Casimir bounds for spins 1 on a doubly bridged pair of tetrahedra

All 8 sites have spin s = 1. H = Σ J Sᵢ·Sⱼ over 14 bonds:
J = 4 on 1–3, 1–4, 2–3, 2–4, 5–7, 5–8, 6–7, 6–8
J = 2 on 1–2, 3–4, 5–6, 7–8
J = 1 on 3–6, 4–5
Bound E₀, the lowest of its 6561 energies, by splitting H into solvable pieces.

Bounds are rounded outwards (lower ones down, upper ones up). Gaps, the slack and its shares come from the printed numbers.

If H is a sum of pieces, E₀ is at least the sum of their lowest eigenvalues. S(A) sums the spins on the sites A, so S(A)² = Σ s(s+1) + 2Σ Sᵢ·Sⱼ. Two such spins of sizes a and b, coupled to c (written a ⊗ b → c), have S(A)·S(B) = [c(c+1) − a(a+1) − b(b+1)]/2. Images are under the 16 symmetries generated by (7 8), (3 4)(5 6), (1 2) and (1 7)(2 8)(3 5)(4 6).

Minimizing each bond, E₀ ≥ −4×2×1×(1 + 1) − 8×4×1×(1 + 1) − 2×1×(1 + 1) = −84. That would need S₃·S(1,2,4,6) = −4×2 = −8, below its minimum −5.

A star is a site with some of its neighbours. A linear program shares the couplings among stars:
  0.5 S₃·S(1,2,4,6) ≥ −0.5×1×(4 + 1) = −2.5; likewise S₄·S(1,2,3,5), S₅·S(4,6,7,8) and S₆·S(3,5,7,8)
  S₁·S(2,3,4) ≥ −1×(3 + 1) = −4; likewise S₂·S(1,3,4), S₇·S(5,6,8) and S₈·S(5,6,7)
  0.5 S₃·S(1,2,4) ≥ −0.5×1×(3 + 1) = −2; likewise S₄·S(1,2,3), S₅·S(6,7,8) and S₆·S(5,7,8)
  2 S₁·S(3,4) ≥ −2×1×(2 + 1) = −6; likewise S₂·S(3,4), S₇·S(5,6) and S₈·S(5,6)
Pairs in several pieces get their full J: 2×1 = 2 on 1–2; 2 + 1 + 2×0.5 = 4 on 1–3; 4×0.5 = 2 on 3–4; 2×0.5 = 1 on 3–6 (and pairs equivalent by symmetry). So E₀ ≥ −4×2.5 − 4×4 − 4×2 − 4×6 = −58. No weights do better: ⟨Sᵢ·Sⱼ⟩ = −1 on 1–2, 3–4, 3–6, 4–5, 5–6, 7–8; −1.5 on 1–3, 1–4, 2–3, 2–4, 5–7, 5–8, 6–7, 6–8 obeys all such inequalities at this energy. But it makes S(1,2,3,4)² = 8 + 2×(−2×1 − 4×1.5) = −8, below its minimum 0.

Adding triangles and tetrahedra:
  S(1,2,3,4)² ≥ 0; likewise S(5,6,7,8)²
  0.5 S₃·S(1,2,6) ≥ −0.5×1×(3 + 1) = −2; likewise S₄·S(1,2,5), S₅·S(4,7,8) and S₆·S(3,7,8)
  1.5 S₁·S(3,4) ≥ −1.5×1×(2 + 1) = −4.5; likewise S₂·S(3,4), S₇·S(5,6) and S₈·S(5,6)
Pairs in several pieces get their full J: 2 + 1.5 + 0.5 = 4 on 1–3; 2×0.5 = 1 on 3–6 (and pairs equivalent by symmetry). Subtract the squares' s(s+1) terms, 8×2 = 16. So E₀ ≥ −4×2 − 4×4.5 − 16 = −42. Bicliques such as S(1,2)·S(3,4) gain nothing.

Any state's mean energy bounds E₀ from above. A collinear state with 3, 4, 7, 8 down frustrates 1–2, 3–4, 5–6, 7–8 and gives −8×4 − 2×1 + 4×2 = −26. In a coupled state Sᵢ acts as gᵢS(A) (projection theorem), with g = 1 at first. Joining A to B adds the energy K times the product S(A)·S(B), where K = Σ J gᵢgⱼ over the bonds between them:
  Align S(1,2) to 2: g = 1/2, inner bonds 2×1 = 2.
  Align S(3,4) to 2: g = 1/2, inner bonds 2×1 = 2.
  Align S(5,6) to 2: g = 1/2, inner bonds 2×1 = 2.
  Align S(7,8) to 2: g = 1/2, inner bonds 2×1 = 2.
  S(1,2) with S(3,4), 2 ⊗ 2 → 0: product (0 − 6 − 6)/2 = −6, K = 4×4×(1/2)×(1/2) = 4, energy −24.
  S(5,6) with S(7,8), 2 ⊗ 2 → 0: product (0 − 6 − 6)/2 = −6, K = 4×4×(1/2)×(1/2) = 4, energy −24.
So E₀ ≤ 4×2 − 2×24 = −40, with S = 0.

method | certified E₀ | relative gap to −40.406
14 bonds | ≥ −84.000 | 108%
+ 60 stars | ≥ −58.000 | 44%
+ 10 triangles and tetrahedra | ≥ −42.000 | 3.9%
+ 7 bicliques | ≥ −42.000 | 3.9%
+ mixtures of S(A)², S(B)², S(A)·S(B) (<0.1 s) | ≥ −42.000 | 3.9%
SDP, ⟨O†O⟩ ≥ 0 for O linear in the spins (7 moments, <0.1 s) | ≥ −52.001 | 29%
SDP, O quadratic (67 moments, <0.1 s) | ≥ −40.484 | 0.19%
collinear | ≤ −26.000 | 36%
coupled | ≤ −40.000 | 1.0%
diagonalization (blocks ≤ 280, <0.1 s) | −40.407 to −40.406 | 0

Uncertified ⟨Sᵢ·Sⱼ⟩, averaged over images, in the ground state (coupled state in brackets): 1.000 (1.000) on 1–2, −1.487 (−1.500) on 1–3, 0.996 (1.000) on 3–4, −0.404 (0.000) on 3–6. The last split's slack, −40.406 + 42 = 1.594, divides among its pieces by how far their means in that state (from unrounded correlations) exceed their minima:
piece | mean | minimum | share with images
0.5 S₃·S(1,2,6) | −1.689 | −2 | 78%
S(1,2,3,4)² | 0.097 | 0 | 12%
1.5 S₁·S(3,4) | −4.461 | −4.5 | 10%

Diagonalization finds S = 0 for the ground state. It puts other total spins, led by 1, above −37.280, so at least 3.126 higher.